Bound states of a waveguide junction with three leads

← A · ↑
· B C D
· · ↓ ·

A to D are unit squares. Each arrow continues its row or column to infinity. With hard walls, bound the eigenvalues λₙ of −∇² below the continuum.

Bounds are rounded outwards (lower ones down, upper ones up). Gaps and binding energies come from the printed numbers.

The leads are 1 wide, so the continuum's edge is π² = 9.869604. Cutting off the leads and separating these pieces, with Neumann conditions on all sides that aren't entirely wall, can only lower any level that lies below the edge:

piece | size | hard on | levels/π²
A | 1×1 | right, top | (1/2)² + (1/2)² = 1/2; too high: (1/2)² + (3/2)² = 5/2
BCD | 3×1 | left, right | (1/3)² + 0 = 1/9; (2/3)² + 0 = 4/9; too high: 1 + 0 = 1

With three values below 1, at most three levels lie there. Hard walls around BCD give 10/9, too high to show binding.

Cut each lead off. A hard wall at the cut raises the levels. A Robin wall with the coefficient κ = √(t − ε), where t is that lead's threshold, can only lower any level that lies below the energy ε. With ε at the edge, finite elements (Lehmann–Goerisch from below, Ritz from above) bracket the count:

lead kept, in widths | Robin levels ≥ | hard levels ≤ | count | time
0 | 5.879, 7.947, 10.00 | 9.407, 12.30 | 1 to 2 | 0.3 s
1/2 | 7.087, 8.704, 10.06 | 7.684, 9.607, 12.18 | 2 | 0.4 s
3/2 | 7.334, 8.951, 9.962 | 7.360, 9.069, 10.63 | 2 | 0.6 s

Putting ε at each level gives the lower bounds below, and trial tails that decay at the rate κ give the upper ones. Binding is the edge minus the upper bound.

n | κ | lower | upper | binding/edge | gap/binding
1 | 1.588 | 7.34664 | 7.34686 | 25.6% | 0.0087%
2 | 0.93 | 9.00402 | 9.00431 | 8.77% | 0.034%

So exactly two levels lie below the edge. The maps give the trial probabilities in percent (uncertified), with the sign of ψ, or ± where both signs matter.

n = 1, with 14% in the leads:
 6  ·  ·
18 49 13

n = 2, with 27% in the leads:
+35   ·   ·
+18  −7 −13